Bounds on the magnetization curve of the spin-1 Heisenberg antiferromagnet on the face-centred cubic lattice

Spins 1 sit on the infinite face-centred cubic lattice. Its 3D cell has one site (A), and A(1,0,0) is A shifted by (1,0,0) cells. Each cell's six bonds are equivalent, with J = 1: A–A(1,0,0), A–A(0,1,0), A–A(0,0,1), A–A(1,−1,0), A–A(1,0,1), A–A(0,1,1).
H = Σ J Sᵢ·Sⱼ − h Σ Sᶻᵢ counts each bond once, with ħ = 1. Bound the ground-state energy per site e at every h ≥ 0, and the field h* at which all spins become polarized.

Decimal bounds and ranges are rounded outwards (lower ends down, upper ends up). Gaps come from the rounded bounds.

Let c be the mean of ⟨S·S⟩ over the bonds, and m that of ⟨Sᶻ⟩. Then e = 6c − hm. A piece with total spin T has Tᶻ ≤ T, so any rising line under its levels, plotted against T, is an operator inequality in Tᶻ. Averaged over the piece's symmetry copies, it holds for these means in any state. S₁, S₂, … are a piece's spins as listed, and a sum of spins shares its letter with its quantum number.

The bond A–A(1,0,0) has levels −2, −1, 1 at T = 0, 1, 2, so c ≥ max[−2, 2m − 2, 4m − 3].
(a) On the tetrahedron {A, A(1,0,0), A(0,1,0), A(0,0,−1)}, T = S₁+S₂+S₃+S₄ gives S₁·S₂ + S₁·S₃ + S₁·S₄ + S₂·S₃ + S₂·S₄ + S₃·S₄ = (1/2)T(T+1) − 4. Its lowest level for each T is −4, −3, −1, 2, 6 at T = 0, 1, 2, 3, 4, and Tᶻ averages to 4m. So
  6c ≥ max[−4, 4m − 4, 8m − 5, 12m − 7, 16m − 10].

Minimizing e under these, with c ≤ 1 and |m| ≤ 1, gives a broken line:
h | optimal c | optimal m | e ≥
0 to 4 | −2/3 | 0 | −4
4 to 8 | −1/2 | 1/4 | −3 − (1/4)h
8 to 12 | −1/6 | 1/2 | −1 − (1/2)h
12 to 16 | 1/3 | 3/4 | 2 − (3/4)h
above 16 | 1 | 1 | 6 − h
As e is concave in h, and its slope is at least −1, only the corners need proof, each by a positive combination of the inequalities:
  h = 0: e = 6c ≥ −4
  h = 4: e = 2(3c − 2m) ≥ −4
  h = 8: e = 2(3c − 4m) ≥ −5
  h = 12: e = 6(c − 2m) ≥ −7
  h = 16: e = 2(3c − 8m) ≥ −10

Trial states give upper bounds. In the cone state the spins have an azimuth advancing by 0°, 180° and 180° per cell along the axes, and one polar angle θ. So e ≤ −2 sin²θ + 6 cos²θ − h cos θ, which is least at cos θ = (1/16)h, up to 1.
State 1 has all spins up: c = 1 and m = 1, so e ≤ 6 − h.

The pieces are added one at a time below. Gaps are relative to 2.000, the size of the trial energy at h = 0. The last column is what the inequalities allow once e is at most the trial energy, before that is rounded.
h | e ≥ from bonds | with (a) | e ≤ | gap | m over its saturated value
0 | −12.000 | −4.000 | −2.000 (cone) | 100% | ≤ 0.38
2.5 | −12.000 | −4.000 | −2.195 (cone) | 90% | ≤ 0.51
5 | −12.000 | −4.250 | −2.781 (cone) | 73% | ≤ 0.61
7.5 | −12.000 | −4.875 | −3.757 (cone) | 56% | ≤ 0.73
10 | −12.000 | −6.000 | −5.125 (cone) | 44% | 0.18 to 0.82
12.5 | −12.250 | −7.375 | −6.882 (cone) | 25% | 0.41 to 0.90
15 | −13.500 | −9.250 | −9.031 (cone) | 11% | 0.67 to 0.97

Above h = 16 the lower bound equals the polarized state's energy, so h* ≤ 16. The cone is lower than that state up to h = 16. So h* = 16 exactly.